A lower bound on the ¹S energy of Ni²⁶⁺, starting from three moments of the distance between electrons

In Ni²⁶⁺, N = 2 electrons move around a fixed nucleus of charge Z = 28. In atomic units their nonrelativistic Hamiltonian is H = h₁ + h₂ + 1/r₁₂, with h = −½∇² − Z/r. We bound E, the lowest energy with total spin S = 0, orbital angular momentum L = 0 and even parity, in the continuum and not just in a basis set. H conserves those and the z components of S and L, so we fix them all. States and levels of H always mean those of this sector. Working is shown rounded, but the final bounds have been verified in interval arithmetic from the exact integrals. Bounds on E are rounded outwards, and the windows between them come from the printed numbers. Some other working uses unrounded values, so its last digits may not match, and a number printed as zero may only be small.

Shells and pairs
The levels of h are −Z²/2n², which is −392 for the K shell (1s) and −98 for the L shell (2s and 2p). Call everything orthogonal to them external, or X. There h ≥ −Z²/18 = −43.56. The lowest occupation of the shells is K², with a one-electron energy of −Z² = −784. Its only ¹S term comes from the configuration 1s².

The mean of any function of r₁₂ in a pair state is a combination of the direct and exchange radial integrals F^k and G^k of its k-th Legendre component. For Z = 1 these are:
integral | r₁₂ | 1/r₁₂ | 1/r₁₂²
F⁰(1s,1s) | 35/16 | 5/8 | 2/3

They scale as 1/Z, Z and Z². Here are the pair states at Z = 28, with the mean number of pairs that the ¹S term has in each.
pair | number | integrals | ⟨r₁₂⟩ | ⟨1/r₁₂⟩ | ⟨1/r₁₂²⟩
1s² ¹S | 1 | F⁰ | 0.07812 | 17.50 | 522.7

The upper bound
Summed over the pairs, the repulsion is 17.50, so the hydrogenic state has the energy −766.50. With Z − q in place of Z in its orbitals, it has −(Z² − q²) + 0.6250(Z − q). That is least at q = 0.312, and gives E ≤ −766.59.

A first lower bound
Bazley's inequality says that 1/r₁₂ ≥ Π(Π r₁₂ Π)⁻¹Π for any projector Π on pair states. Take Π to project on the KK pair state. The resulting Hamiltonian conserves the occupation of the shells. A pair within Π keeps a repulsion of 1/⟨r₁₂⟩. All other pairs keep nothing.

In K² the repulsion kept is 12.80, which gives an energy of −771.20. Each other occupation that occurs in the sector has a floor under its energy.
occupation | floor
KL | −490.00
KX | −435.56
L² | −196.00
LX | −141.56
X² | −87.11
Every floor is higher, so E ≥ −771.21.

Spending the spare energy
The other occupations have energy to spare, and we can trade it for more repulsion in the lowest one. Write V = 1/r₁₂, W = Π(Π r₁₂ Π)⁻¹Π and Q = 1 − Π. Bazley's inequality loses Δ = ΠVΠ − W. For any operator Y, expanding (1 − r₁₂Y)†V(1 − r₁₂Y) ≥ 0 gives V ≥ Y + Y† − Y†r₁₂Y. With Y = (1 − τ)W + τVΠ, that is V ≥ ΠVΠ − (1 − τ)²Δ + τ(QVΠ + ΠVQ). The last term takes the pair out of Π, and we remove it by completing a square with any κ > 0:
V ≥ ΠVΠ − (1 − τ)²Δ − τ²σ²/κ − κQ, where σ² = ΠV²Π − (ΠVΠ)².
The best τ is Δκ/(Δκ + σ²), which recovers τΔ. In return, a pair that is outside Π now attracts with strength κ.

For example, 1s² ¹S has Δ = 17.50 − 1/0.07812 = 4.70 and σ² = 522.7 − 17.50² = 216. For small κ a class of pairs recovers about κΔ²/σ². Q can be divided as well. Let a pair with both electrons external pay κ′ in place of κ. If σ′² is the share of σ² that comes from such states, then σ²/κ becomes (σ² − σ′²)/κ + σ′²/κ′. Finding σ′² takes further exact integrals, beyond the three moments. Summed over the pairs:
pairs | Δ | σ² | σ′² | Δ²/σ²
KK | 4.70 | 216 | 150 | 0.10

Each other occupation pays for every pair whose removal leaves the same shells as removing a pair from K². Its spare energy, the height of its floor above −771.20, has to cover both that payment and the gain in the bound.
occupation | spare energy | payment
KL | 281.2 | κ
KX | 335.6 | κ
L² | 575.2 | κ
LX | 629.6 | κ
X² | 684.1 | κ′

We optimize the prices in several forms, to two digits, and note which occupation has the least left over.
form | κ | κ′ | least left over | gain
all equal | 270 | 270 | KL | 4.02
all free | 270 | 670 | KL | 4.27

The proof
KK pairs: σ²/κ is 66.2/270 + 150/670 = 0.469, so take τ = 0.91 ≈ 4.70/(4.70 + 0.469). The loss is 0.09²·4.70 + 0.91²·0.469 = 0.427.
So K² keeps a repulsion of 17.50 − 0.43 = 17.07, for an energy of −766.93. After paying, the lowest other floors are −490.00 − 270 = −760.00 for KL, −87.11 − 670 = −757.11 for X² and −435.56 − 270 = −705.56 for KX.

Result
−766.93 ≤ E ≤ −766.59. The window of 0.34 is 1.9% of the hydrogenic state's repulsion, where Bazley's inequality alone left 4.62.